Weighted clusters for the spin-1/2 Heisenberg model on the square-hexagon-dodecagon lattice with the short diagonals of its dodecagons, J = (1, 1, 1, 1)

Spins 1/2 sit on the infinite square-hexagon-dodecagon lattice with the short diagonals of its dodecagons. Its 2D cell has twelve sites (A1 to A12), and A9(1,0) is A9 shifted by (1,0) cells. Each cell's 30 bonds form four symmetry classes:
class 1, J₁ = 1: A1–A9(1,0), A2–A12(1,0), A3–A11(1,−1), A4–A10(0,1), A5–A6(−1,1), A7–A8(0,−1) (making dimers)
class 2, J₂ = 1: A1–A2, A3–A6, A4–A8, A5–A11, A7–A10, A9–A12 (making dimers)
class 3, J₃ = 1: A1–A3, A2–A8, A4–A11, A5–A12, A6–A7, A9–A10 (making dimers)
class 4, J₄ = 1: A1–A6, A1–A8, A2–A3, A2–A4, A3–A7, A4–A5, A5–A9, A6–A10, A7–A9, A8–A11, A10–A12, A11–A12 (short diagonals, making hexagons)
H = Σ J Sᵢ·Sⱼ counts each bond once, with ħ = 1. Bound the ground-state energy per site, e.

Bounds are rounded outwards (lower ones down, upper ones up). Unless stated otherwise, gaps and percentages come from the printed numbers.

Let c₁, c₂, c₃, c₄ be the means of ⟨S·S⟩ over each class. Then e = 0.5 c₁ + 0.5 c₂ + 0.5 c₃ + c₄. Adding angular momenta shows c₁ + c₂ + c₃ + 2c₄ ≥ −7/4 on a five-arm star (A1, A2, A3, A6, A8, A9(1,0)). Multiplying by 0.5 gives e ≥ −0.8750.

Any state bounds e from above. These repeat a unit along the given cell vectors, perhaps with commuting or disjoint gates on top, so that interval arithmetic can evaluate them on the infinite lattice.
optimized unit | repeated by | e ≤
twelve unentangled spins | (1,0) (0,1) | −0.375 + 10⁻⁶
twelve spins with 30 commuting gates exp(−iθSᶻSᶻ), one a bond, in local axes | (1,0) (0,1) | −0.5357
one 12-site cluster | (1,0) (0,1) | −0.5173
one 12-site cluster joined by three 4-site gates | (1,0) (0,1) | −0.5595

For Anderson's cluster bound, spread one cell's total couplings, 6 for c₁, 6 for c₂, 6 for c₃ and 12 for c₄, over the matching terms in a cluster, to make an operator W. Averaged over its symmetry copies, ⟨W⟩ = 12e in the ground state, so e ≥ λ/12 for its lowest eigenvalue λ. The weights can be tuned, and other terms added with weights that cancel over equivalent places, since neither changes that average. These are six of 48 clusters tried with tuned weights, each the best trade-off of bound and simplicity in its size range, except IV, picked as a weaker contrast:
I, A1 with its five neighbours: A1, A3, A2, A9(1,0), A8, A6
II, a class-2 bond with its six neighbours: A1, A2, A9(1,0), A12(1,0), A3, A8, A4, A6
III, a triangle with its seven neighbours and one further site: A1, A3, A6, A11(1,−1), A5(1,−1), A7, A2, A9(1,0), A8, A10, A4(1,−1)
IV, a hexagon with six of its twelve neighbours: A1, A3, A11(1,−1), A4(1,−1), A10(1,0), A9(1,0), A2, A6, A7(1,0), A12(1,0), A5(1,−1), A8(1,−1)
V, a triangle with its seven neighbours and three further sites: A1, A3, A6, A11(1,−1), A5(1,−1), A7, A2, A9(1,0), A8, A10, A4(1,−1), A10(1,0), A12(1,0)
VI, a square with its eight neighbours and four further sites: A1, A2, A12(1,0), A9(1,0), A3, A8, A5(1,0), A10(1,0), A4, A6, A7(1,0), A11(1,0), A6(0,1), A7(0,1), A4(1,−1), A11(1,−1)

The table has certified lower bounds on e, with the number of free weights in brackets. The gap is from a row's best bound to the best trial state's energy, relative to that energy's magnitude, 0.5595.
cluster | sites | bonds by class | equal weights | tuned weights | added pair terms | added four-site terms | gap | seconds
I | 6 | 1+2+2+3 | −0.8062 | −0.6702 (4) | none free | none free | 20% | <0.1
II | 8 | 2+4+2+4 | −0.7211 | −0.6652 (3) | none free | none free | 19% | 0.2
III | 11 | 3+4+4+6 | −0.7203 | −0.6561 (13) | −0.6385 (32) | not run | 14% | 0.7
IV | 12 | 6+6+3+6 | −0.7811 | −0.7808 (1) | none free | none free | 40% | 0.3
V | 13 | 5+5+5+7 | −0.6980 | −0.6489 (18) | −0.6298 (52) | not run | 13% | 7
VI | 16 | 6+6+6+8 | −0.7826 | −0.6412 (4) | −0.6264 (11) | not run | 12% | 24
On VI, tuned weights close 63% of the gap from −0.7826 and added pair terms 6.6%. The 11 sites of III beat the 12 of IV by 0.1423.

Number the sites of VI from 1 to 16. Each row's terms share its weight evenly.
for | terms | equal weight | mean in a ground state of that W | tuned weight
c₁ | 1–4, 2–3 | 2 | −0.202 | 5.04
c₁ | 5–16, 6–14, 7–13, 8–15 | 4 | −0.354 | 0.96
c₂ | 1–2, 3–4 | 2 | −0.205 | 3.59
c₂ | 5–10, 6–9, 7–12, 8–11 | 4 | −0.356 | 2.41
c₃ | 1–5, 2–6, 3–7, 4–8 | 4 | 0.151 | 6.21
c₃ | 13–14, 15–16 | 2 | −0.540 | −0.21
c₄ | 1–6, 2–5, 3–8, 4–7 | 6 | −0.420 | 6.59
c₄ | 1–10, 2–9, 3–12, 4–11 | 6 | −0.456 | 5.41
Equal weights let c₃ be −0.540 on 13–14 but 0.151 on the equivalent 1–5. Tuning gives these two terms the weights −0.11 and 1.6, and both means become −0.133 in a mixture of the tuned W's lowest states. For total Sᶻ = 0, 1, 2, 3, 4, W's lowest levels are −7.6946, −7.6931, −7.6880, −7.4527, −7.0642, and no other sector goes below the least of them. With these rounded weights, interval Cholesky factorization proves W ≥ −7.6947, so e ≥ −0.6413. The table's −0.6412 comes from a separate certificate, with the weights tuned to seven decimals.

That optimum still tells apart operators that the lattice makes equivalent. Added terms equalize the sets (a), (b) and (c) in turn, each the best of up to four tried, using three of the seven further free weights.
set | added terms | mean just before its turn | weight
(a) | S·S on 1–7, 2–8, 3–5, 4–6 | 0.184 | 0.66
(a) | S·S on 9–13, 10–15, 11–16, 12–14 | 0.015 | −0.66
(b) | S·S on 1–15, 2–13, 3–14, 4–16 | −0.117 | 0.81
(b) | S·S on 5–8, 6–7 | −0.190 | −0.81
(c) | S·S on 1–3, 2–4 | −0.009 | 0.43
(c) | S·S on 9–14, 10–16, 11–15, 12–13 | −0.140 | −0.43
The eight earlier weights are now 5.48, 0.52, 3.66, 2.34, 5.91, 0.09, 6.6, 5.4. With this rounding, W ≥ −7.5512, so e ≥ −0.6293, a gain of 0.012. With unrounded weights, the three steps bring 66%, 16% and 18% of the gain. The table's −0.6264 comes from a separate certificate, with all eleven free weights tuned to seven decimals.

The best lower bound is the table's entry for VI with added pair terms, whose certificate isn't printed. So −0.6264 ≤ e ≤ −0.5595, which is 0.1845 to 0.2514 below the unentangled state's −0.375. Diagonalizing 12 sites with periods (1,0) (0,1) gives an uncertified −0.6265, which the lower bound rules out for the infinite lattice.
uncertified mean | optimum of cluster VI | best trial state | difference × coefficient in e
c₁ | −0.3514 | −0.3468 | 0.0023
c₂ | −0.0062 | 0.1512 | 0.0787
c₃ | −0.1526 | −0.2761 | −0.0618
c₄ | −0.3712 | −0.3237 | 0.0475
The last column adds up to 0.0667, which differs from cluster VI's gap of 0.0669 owing to rounding.

Retuning cluster V, without added terms, at other values of J₂ gives these bounds, beside its uncertified means:
J₂ | e ≥ | c₁ | c₂ | c₃ | c₄
0.25 | −0.6952 | −0.37 | 0.19 | −0.33 | −0.37
0.5 | −0.6723 | −0.38 | 0.17 | −0.31 | −0.37
0.75 | −0.6543 | −0.39 | 0.11 | −0.25 | −0.37
1.25 | −0.6689 | −0.38 | −0.29 | 0.04 | −0.31
1.5 | −0.7192 | −0.33 | −0.48 | 0.14 | −0.27
2 | −0.8568 | −0.26 | −0.60 | 0.14 | −0.19
Used as a trial state at another J₂, the original ground state has energy e + (0.5 c₂)(J₂ − 1), which can't be below that row's bound. Since e ≤ −0.5595, J₂ = 2 gives c₂ ≥ (−0.8568 + 0.5595)/0.5 ≥ −0.595.